Effective mass along ∇x from the ground state's density, in a centred rectangular lattice with plane group c2mm

In the infinite continuum, H = −∇² + (∇²√ρ)/√ρ has ground state √ρ, where

ρ = 1 − 0.9 C₁
C₁ = cos x cos y

The coordinates are the phases of the reciprocal basis vectors, in which ∇² = ∂x² + 1.5∂y². For small k along ∇x the lowest band is φ|k|². Bound φ = m/m*, which is also a mean-field condensate's superfluid fraction at this density.

Bounds are rounded outwards (lower ones down, upper ones up). Percentages come from the printed numbers.

For periodic u, the state √ρ exp(iκ(x + u)) has energy κ²J, where J = ⟨ρ|∇(x + u)|²⟩ is a mean over the cell. The best u is exact to order κ², so φ = min J. Term by term, 0.1 ≤ ρ ≤ 1.9, so φ ≥ 0.1. By Cauchy–Schwarz, any conserved current also gives a lower bound. A uniform one gives φ ≥ 1/⟨1/ρ⟩ ≥ 0.68, and straight streamlines (Leggett) the mean of each line's harmonic mean, φ ≥ 0.74. At fixed x, ρ averages to 1, so no u(x) improves on φ ≤ 1.

Any u has a residual r = ∇·ρ∇(x + u), and correcting it would lower J by exactly ⟨r (−∇·ρ∇)⁻¹ r⟩. Replacing ρ there by its extremes puts the minimum between J − R/0.1 and J − R/1.9, where R = ⟨r (−∇²)⁻¹ r⟩. These three waves are needed, with −∇²f = tf:

wave | t | mean square
f₁ = sin x cos y | 2.5 | 1/4
f₂ = sin 2x | 4 | 1/2
f₃ = sin 2x cos 2y | 10 | 1/4

∇x·∇C₁ = −f₁. So u = 0 has r = 0.9 f₁ and R = 0.9²×(1/4)/2.5 ≈ 0.08100, giving 0.190 ≤ φ ≤ 0.958, which gains nothing from below. Next vary u in f₁.

−∇·(C₁∇f₁) = (1/2) f₂ + (5/4) f₃

With coefficient c₁, J = 1 − 0.45 c₁ + 0.625 c₁². Near its minimum, u = 0.36 f₁ has J ≈ 0.9190 and
r = 0.162 f₂ + 0.405 f₃.
Then R ≈ 0.00738 (56% from f₃ and the rest from f₂), so 0.845 ≤ φ ≤ 0.916. The best u has the symmetry of ∇x·∇ρ, and all such waves up to a cutoff give:

symmetrized waves in u | J ≤ | φ ≥ | φ ≤ | width/(1 − φ) | time
1 with t ≤ 2.5 | 0.920 | 0.845 | 0.916 | 77% | 1 ms
3 with t ≤ 10 | 0.911 | 0.895 | 0.911 | 17% | 0.7 ms
7 with t ≤ 22 | 0.9092 | 0.9040 | 0.9089 | 5.3% | 0.8 ms
16 with t ≤ 46.5 | 0.90832 | 0.90810 | 0.90831 | 0.23% | 1 ms
36 with t ≤ 112 | 0.9082670 | 0.9082590 | 0.9082666 | 0.0083% | 5 ms
81 with t ≤ 250 | 0.90826484 | 0.90826474 | 0.90826484 | 0.00011% | 2 ms

So 1.10100045 ≤ m*/m ≤ 1.10100058. Second order in ρ − 1 gives 1 − 0.08100, which is provably too high, by about 12% of 1 − φ. Along ∇y, φ lies in [0.8579, 0.8580], so that direction is heavier.

Changing the modulation gives:

ρ | second order | certified φ
1 − 0.45 C₁ | 0.9798 | [0.9792, 0.9793]